Shooting with a truncated series for a quadratic-plus-quartic potential in two dimensions

(a) A particle in two dimensions has H = −∇² + V with V = r⁴ − r²/4 (ħ²/2m = 1). E₀ is its lowest energy with angular momentum ℓ = 1. Enclose E₀ with a few terms of a Taylor series.
(b) As in (a), with V = 2r⁴ − r²/4.
(c) As in (a), with V = 4r⁴ − r²/4.

Bounds are rounded outwards (lower ones down, upper ones up). Gaps and percentages come from the rounded numbers as printed.

(a) Writing ψ = re^(iθ)f(r) makes f a radial function in 4 dimensions, with ∇²f = f″ + 3f′/r and weight r³.

Solve (H − E)Pφ = 0 by a series P = Σcₙrⁿ with c₀ = 1, and cut it off, leaving (H − E)Pφ = Rφ. If P > 0 and R ≥ 0, Barta's inequality gives E₀ ≥ E. If R ≤ 0 up to a first zero of P, then Pφ cut off there is a trial state, and E₀ ≤ E.

With E = 9/2 and φ = e^(−r²/2), n(n + 2)cₙ = (2n − 9/2)cₙ₋₂ − (5/4)cₙ₋₄ + cₙ₋₆. So c₂ = (−1/2)/8 = −1/16, c₄ = (−7/32 − 5/4)/24 = −47/768 and c₆ = (−235/512 + 5/64 + 1)/48 = 317/24576. Stopping there,
  P = 317r⁶/24576 − 47r⁴/768 − r²/16 + 1 = (r² − 5)²(317r²/24576 + 1/25) + 8537r⁴/307200 + 1847r²/122880 > 0
  R = 317r¹⁰/24576 − 7601r⁸/98304 + 7979r⁶/49152 = (317/24576)r⁶(r² − 3)² + 7r⁸/98304 + 2273r⁶/49152 ≥ 0
so E₀ ≥ 9/2 = 4.5.

With E = 11/2 and φ = e^(−3r²/4), n(n + 2)cₙ = (3n − 11/2)cₙ₋₂ − (5/2)cₙ₋₄ + cₙ₋₆. So c₂ = (1/2)/8 = 1/16 and c₄ = (13/32 − 5/2)/24 = −67/768. Stopping there,
  P(3) = 1 + 9/16 − 1809/256 < 0
  −R = 67r⁸/768 − 431r⁶/1536 + 379r⁴/1536 = (67/768)r⁴(r² − 431/268)² + 17383r⁴/823296 ≥ 0 up to r = 3
so E₀ ≤ 11/2 = 5.5.

So 4.50 ≤ E₀ ≤ 5.50, a gap of 20% of the height above the bottom of the well (5.12). Numerically (uncertified) E₀ ≈ 5.109. On the same scale the lower bound misses it by 12%, and the upper by 7.6%.

(b) With E = 6 and φ = e^(−3r²/4), n(n + 2)cₙ = (3n − 6)cₙ₋₂ − (5/2)cₙ₋₄ + 2cₙ₋₆. So c₂ = 0/8 = 0, c₄ = (−5/2)/24 = −5/48 and c₆ = (−5/4 + 2)/48 = 1/64. Stopping there,
  P = r⁶/64 − 5r⁴/48 + 1 = (r² − 5)²(r²/64 + 1/25) + 29r⁴/2400 + 3r²/320 > 0
  R = r¹⁰/32 − 95r⁸/384 + 13r⁶/24 = (1/32)r⁶(r² − 95/24)² + 959r⁶/18432 ≥ 0
so E₀ ≥ 6.

With E = 34/5 and φ = e^(−5r²/4), n(n + 2)cₙ = (5n − 34/5)cₙ₋₂ − (13/2)cₙ₋₄ + 2cₙ₋₆. So c₂ = (16/5)/8 = 2/5, c₄ = (132/25 − 13/2)/24 = −61/1200 and c₆ = (−1769/1500 − 13/5 + 2)/48 = −2669/72000. Stopping there,
  P(2) = 1 + 8/5 − 61/75 − 2669/1125 < 0
  −R = 2669r¹⁰/36000 − 20057r⁸/144000 + 4513r⁶/45000 = (2669/36000)r⁶(r² − 1)² + 259r⁸/28800 + 523r⁶/20000 ≥ 0 up to r = 2
so E₀ ≤ 34/5 = 6.8.

So 6.00 ≤ E₀ ≤ 6.80, a gap of 12% of the height above the bottom of the well (6.58). Numerically (uncertified) E₀ ≈ 6.571. On the same scale the lower bound misses it by 8.7%, and the upper by 3.5%.

(c) With E = 15/2 and φ = e^(−3r²/4), n(n + 2)cₙ = (3n − 15/2)cₙ₋₂ − (5/2)cₙ₋₄ + 4cₙ₋₆. So c₂ = (−3/2)/8 = −3/16, c₄ = (−27/32 − 5/2)/24 = −107/768 and c₆ = (−749/512 + 15/32 + 4)/48 = 513/8192. Stopping there,
  P = 513r⁶/8192 − 107r⁴/768 − 3r²/16 + 1 = (r² − 8/3)²(513r²/8192 + 9/64) + 83r⁴/1536 + 15r²/128 > 0
  R = 513r¹⁰/2048 − 35087r⁸/49152 + 31043r⁶/49152 = (513/2048)r⁶(r² − 3/2)² + 1849r⁸/49152 + 3341r⁶/49152 ≥ 0
so E₀ ≥ 15/2 = 7.5.

With E = 26/3 and φ = e^(−7r²/4), n(n + 2)cₙ = (7n − 26/3)cₙ₋₂ − (25/2)cₙ₋₄ + 4cₙ₋₆. So c₂ = (16/3)/8 = 2/3, c₄ = (116/9 − 25/2)/24 = 7/432 and c₆ = (175/324 − 25/3 + 4)/48 = −1229/15552. Stopping there,
  P(2) = 1 + 8/3 + 7/27 − 1229/243 < 0
  −R = 1229r¹⁰/3888 − 32741r⁸/31104 + 1861r⁶/1458 = (1229/3888)r⁶(r² − 2)² + 6587r⁸/31104 + 35r⁶/2916 ≥ 0 up to r = 2
so E₀ ≤ 26/3 < 8.67.

So 7.50 ≤ E₀ ≤ 8.67, a gap of 14% of the height above the bottom of the well (8.39). Numerically (uncertified) E₀ ≈ 8.384. On the same scale the lower bound misses it by 11%, and the upper by 3.4%.